Ground-state bootstrap of coupled anharmonic modes

On the whole of ℝ², with ħ = 1, H = ½(p_x² + p_y²) + V and
  V = −x² + x⁴ − 0.5y² + 0.5y⁴ − 0.1x²y² − 0.1xy.
Bound the ground energy E₀ on both sides.

Bounds, including derived ones, are rounded outwards (lower ones down, upper ones up). Widths and growth factors come from the printed numbers, and keep two significant digits.

The ground state is invariant under (x, y) → (−x, −y). The partial derivatives of V are
  V_x = 4x³ − 0.2xy² − 2x − 0.1y
  V_y = −0.2x²y + 2y³ − 0.1x − y
Stationarity, ⟨[H, O]⟩ = 0, gives
  O = xp_x: ⟨p_x²⟩ = 4⟨x⁴⟩ − 0.2⟨x²y²⟩ − 2⟨x²⟩ − 0.1⟨xy⟩
  O = yp_y: ⟨p_y²⟩ = −0.2⟨x²y²⟩ + 2⟨y⁴⟩ − 0.1⟨xy⟩ − ⟨y²⟩
  O = xp_y − yp_x: −4.2⟨x³y⟩ + 2.2⟨xy³⟩ − 0.1⟨x²⟩ + ⟨xy⟩ + 0.1⟨y²⟩ = 0
So E₀ = ⟨ε⟩, with ε = 3x⁴ − 0.3x²y² + 1.5y⁴ − 2x² − 0.2xy − y².

Every state has ⟨O†O⟩ ≥ 0, and the ground state also has ⟨O†[H, O]⟩ ≥ 0, as O cannot lower its energy. For O = ∂_x + W, with a polynomial W, these are ⟨P⟩ ≥ 0 and ⟨N⟩ ≥ 0, where
  P = xV_x + W² − W_x, N = ½V_xx − 2WV_x + 0.5|∇W|², and likewise in the other variables.

From below:
  O = ∂_x + 0.7x − 0.1y: P₁ = 4x⁴ − 0.2x²y² − 1.51x² − 0.24xy + 0.01y² − 0.7
  O = ∂_y − 0.1x + 0.6y: P₂ = −0.2x²y² + 2y⁴ + 0.01x² − 0.22xy − 0.64y² − 0.6
  ε − 0.5P₁ − 0.5P₂ = x⁴ − 0.1x²y² + 0.5y⁴ − 1.25x² + 0.03xy − 0.685y² + 0.65
This equals −0.07 + Σ vᵀGv, where the positive pivots of G's Gaussian elimination show that it is a sum of squares:
  v = (y², x², 1), G = [0.5, −0.05, −0.3525; −0.05, 1, −0.635; −0.3525, −0.635, 0.72], pivots ≈ 0.50, 1.0, 0.020
  v = (y, x), G = [0.02, 0.015; 0.015, 0.02], pivots ≈ 0.020, 0.0088
Hence E₀ ≥ −0.07.

From above:
  O = ∂_x + 3x: N₃ = −24x⁴ + 1.2x²y² + 18x² + 0.6xy − 0.1y² + 3.5
  O = ∂_y + 2.3y: N₄ = 0.92x²y² − 9.2y⁴ − 0.1x² + 0.46xy + 7.6y² + 2.145
  −ε − 0.14N₃ − 0.19N₄ = 0.36x⁴ − 0.0428x²y² + 0.248y⁴ − 0.501x² + 0.0286xy − 0.43y² − 0.89755
This equals −1.34 + Σ vᵀGv:
  v = (y², x², 1), G = [0.248, −0.0214, −0.2225; −0.0214, 0.36, −0.2595; −0.2225, −0.2595, 0.44245], pivots ≈ 0.25, 0.36, 0.026
  v = (y, x), G = [0.015, 0.0143; 0.0143, 0.018], pivots ≈ 0.015, 0.0044
Hence E₀ ≤ 1.34.

Give weight 1 to x and y and weight 2 to each momentum. Both conditions, for all O up to a total weight, and stationarity, for products of two such O, form a semidefinite program in the moments. Its least and greatest ⟨H⟩ bound E₀, and its duals are checked exactly. The width between the bounds is relative to the zero-point energy, E₀ − min V ≈ 1.11.

constraints | free moments | lower | upper | width | seconds
⟨V⟩ with position moments only | 8 | −0.4580 | none | — | 0.02
weight 2, without ⟨O†[H, O]⟩ ≥ 0 | 7 | −0.017 | none | — | 0.02
weight 2 (8 operators) | 7 | −0.017 | 1.265 | 1.2 | 0.05
weight 3 (16 operators) | 15 | 0.634 | 0.792 | 0.14 | 0.08
weight 4 (30 operators) | 24 | 0.648221 | 0.6537 | 0.0049 | 0.2
weight 5 (50 operators) | 39 | 0.64831200 | 0.648333 | 1.9×10⁻⁵ | 0.7
weight 6 (80 operators) | 55 | 0.64831248 | 0.64831269 | 1.9×10⁻⁷ | 3

Trial states give E₀ ≤ 0.64923 (Hartree product) and E₀ ≤ 0.64831250 (44 oscillator states a variable). The bootstrap's upper bound passes the first at weight 5.

With constraints left out at weight 4, each bound's distance from the opposite end of the best interval, [0.64831248, 0.64831250], grows by the factor in brackets:

restriction | lower | upper
momenta appear in no product | 0.627 (×230) | 1.261 (×110)
no product of two momenta | 0.64746 (×9.3) | 0.6541 (×1.1)
⟨O†O⟩ only without momenta | 0.158 (×5400) | 0.939 (×54)
no O of weight 4 acts on x | 0.6398 (×93) | 0.749 (×19)
no O of weight 4 acts on y | 0.6431 (×57) | 0.724 (×14)

The same constraints bound other means. The further columns are uncertified.

mean of | certified at weight 4 | a loose optimum at weight 2, without ⟨O†[H, O]⟩ ≥ 0 | Hartree product state
x² | [0.3839, 0.3902] | 0.6789 | 0.39
y² | [0.4554, 0.4610] | 0.78 | 0.46
xy | [0.0134, 0.0177] | 0.075 | 0 within 10⁻⁴
x⁴ | [0.3756, 0.3798] | 0.4609 | 0.38
p_x² | [0.6975, 0.7023] | 0.37 | 0.70

The loose optimum has ⟨x⁴⟩/⟨x²⟩² = 1.00, as if |x| took a single value, while the true ratio is in [2.46, 2.58]. The covariance of x and y is in [0.0134, 0.0177], so they are correlated. The harmonic approximation min V + ½Σω, with min V ≈ −0.458 and ω ≈ 1.57, 2.15, gives 1.402, which is provably too high.